The fourth gap of the optical superlattice 4 cos 6x + 4 cos 8x − 5 cos 10x

An atom on the infinite line has H = −d²/dx² + V with V = 4 cos 6x + 4 cos 8x − 5 cos 10x, of period π, in recoil units. Bound the gap between bands 4 and 5.

Bounds are rounded outwards (lower ones down, upper ones up). Percentages, and bounds on the gap for this V, come from the printed numbers.

V is even, so by Floquet theory gap n lies between the levels aₙ and bₙ that grow out of cos nx and sin nx. Here they are a₄ and b₄, of period π. Subdividing the period proves V ≥ v = −8.73, against −13 from the amplitudes alone.

a₄ is the third level among 1, cos 2x, cos 4x, …, where
V × 1 = 4 cos 6x + 4 cos 8x − 5 cos 10x
V cos 2x = 2 cos 4x + 2 cos 6x − 0.5 cos 8x + 2 cos 10x − 2.5 cos 12x
V cos 4x = 2 cos 2x + 2 cos 4x − 2.5 cos 6x + 2 cos 10x + 2 cos 12x − 2.5 cos 14x
V cos 6x = 2 + 2 cos 2x − 2.5 cos 4x + 2 cos 12x + 2 cos 14x − 2.5 cos 16x
Twice the mean of f(H − E)g, for f and g up to cos 6x, is the matrix

  [−2E, 0, 0, 4]
  [0, 4 − E, 2, 2]
  [0, 2, 18 − E, −2.5]
  [4, 2, −2.5, 36 − E]

At E = 18.03 its pivots in Gaussian elimination (exact in sign) are −36.1, −14.0, 0.255 and −0.532. As three are negative, min–max gives a₄ < 18.03. On the omitted waves H − E ≥ q² + v − E, where q ≥ 8 is the wave number. So the Schur complement is at least the matrix minus Σ uuᵀ/(q² + v − E), with u each wave's column of couplings. For the lower bound take E = 17.89:

omitted | u | denominator
cos 8x | (4, −0.5, 0, 0) | 64 − 8.73 − 17.89 = 37.38
cos 10x | (−5, 2, 2, 0) | 100 − 8.73 − 17.89 = 73.38
cos 12x | (0, −2.5, 2, 2) | 144 − 8.73 − 17.89 = 117.38
cos 14x | (0, 0, −2.5, 2) | 196 − 8.73 − 17.89 = 169.38
cos 16x | (0, 0, 0, −2.5) | 256 − 8.73 − 17.89 = 229.38

The entries that change are
(1, 1): −35.78 − 16/37.38 − 25/73.38 ≈ −36.54873
(1, 2): 0 + 2/37.38 + 10/73.38 ≈ 0.18978
(1, 3): 0 + 10/73.38 ≈ 0.13628
(2, 2): −13.89 − 0.25/37.38 − 4/73.38 − 6.25/117.38 ≈ −14.00444
(2, 3): 2 − 4/73.38 + 5/117.38 ≈ 1.98809
(2, 4): 2 + 5/117.38 ≈ 2.04260
(3, 3): 0.11 − 4/73.38 − 4/117.38 − 6.25/169.38 ≈ −0.01549
(3, 4): −2.5 − 4/117.38 + 5/169.38 ≈ −2.50456
(4, 4): 18.11 − 4/117.38 − 4/169.38 − 6.25/229.38 ≈ 18.02506

The pivots become −36.5, −14.0, 0.267 and 0.727. As only two are negative, a₄ ≥ 17.89.

b₄ is the second level among sin 2x, sin 4x, sin 6x, …, where
V sin 2x = −2 sin 4x − 2 sin 6x + 4.5 sin 8x + 2 sin 10x − 2.5 sin 12x
V sin 4x = −2 sin 2x − 2 sin 4x + 2.5 sin 6x + 2 sin 10x + 2 sin 12x − 2.5 sin 14x
V sin 6x = −2 sin 2x + 2.5 sin 4x + 2 sin 12x + 2 sin 14x − 2.5 sin 16x
V sin 8x = 4.5 sin 2x + 2 sin 14x + 2 sin 16x − 2.5 sin 18x
Up to sin 8x the matrix is

  [4 − E, −2, −2, 4.5]
  [−2, 14 − E, 2.5, 0]
  [−2, 2.5, 36 − E, 0]
  [4.5, 0, 0, 64 − E]

At E = 14.02 its pivots are −10.0, 0.379, 0.213 and −117. As two are negative, b₄ < 14.02. For the lower bound take E = 13.89:

omitted | u | denominator
sin 10x | (2, 2, 0, 0) | 100 − 8.73 − 13.89 = 77.38
sin 12x | (−2.5, 2, 2, 0) | 144 − 8.73 − 13.89 = 121.38
sin 14x | (0, −2.5, 2, 2) | 196 − 8.73 − 13.89 = 173.38
sin 16x | (0, 0, −2.5, 2) | 256 − 8.73 − 13.89 = 233.38
sin 18x | (0, 0, 0, −2.5) | 324 − 8.73 − 13.89 = 301.38

The entries that change are
(1, 1): −9.89 − 4/77.38 − 6.25/121.38 ≈ −9.9932
(1, 2): −2 − 4/77.38 + 5/121.38 ≈ −2.0105
(1, 3): −2 + 5/121.38 ≈ −1.9588
(2, 2): 0.11 − 4/77.38 − 4/121.38 − 6.25/173.38 ≈ −0.0107
(2, 3): 2.5 − 4/121.38 + 5/173.38 ≈ 2.4959
(2, 4): 0 + 5/173.38 ≈ 0.0288
(3, 3): 22.11 − 4/121.38 − 4/173.38 − 6.25/233.38 ≈ 22.0272
(3, 4): 0 − 4/173.38 + 5/233.38 ≈ −0.0016
(4, 4): 50.11 − 4/173.38 − 4/233.38 − 6.25/301.38 ≈ 50.0491

The pivots become −9.99, 0.394, 1.20 and 24.5. As only one is negative, b₄ ≥ 13.89.

So 3.87 ≤ a₄ − b₄ ≤ 4.14. With other numbers of waves in each sector:

waves | b₄ | a₄ | uncertainty/gap | time
3 | [13.89, 14.03] | [17.69, 18.29] | 18% | 2 ms
4 | [13.89, 14.02] | [17.89, 18.03] | 6.7% | 5 ms
5 | [13.903, 13.982] | [17.89, 18.03] | 5.5% | 2 ms
6 | [13.905, 13.947] | [17.906, 17.965] | 2.5% | 3 ms
7 | [13.90746, 13.90792] | [17.908, 17.939] | 0.79% | 3 ms
8 | [13.907480, 13.907536] | [17.91004, 17.91060] | 0.015% | 2 ms
9 | [13.907481, 13.907500] | [17.910066, 17.910110] | 0.0016% | 2 ms
10 | [13.907482, 13.907495] | [17.910067, 17.910089] | 0.00087% | 3 ms

The gap therefore lies in [4.002572, 4.002607].

Perturbatively, a₄ − b₄ is about twice the amplitude for scattering from wave number −4 to 4. Keeping only forward steps:
−4 → 4: 2
Twice that is about 4.00, which is 0.999 times the true value.

Changing one amplitude:

amplitude of cos 10x | a₄ − b₄
5 | [3.65, 3.66]
0 | [3.86, 3.87]
−2.5 | [3.94, 3.95]
−5 | [4.00, 4.01]
−10 | [4.07, 4.08]
−15 | [4.13, 4.14]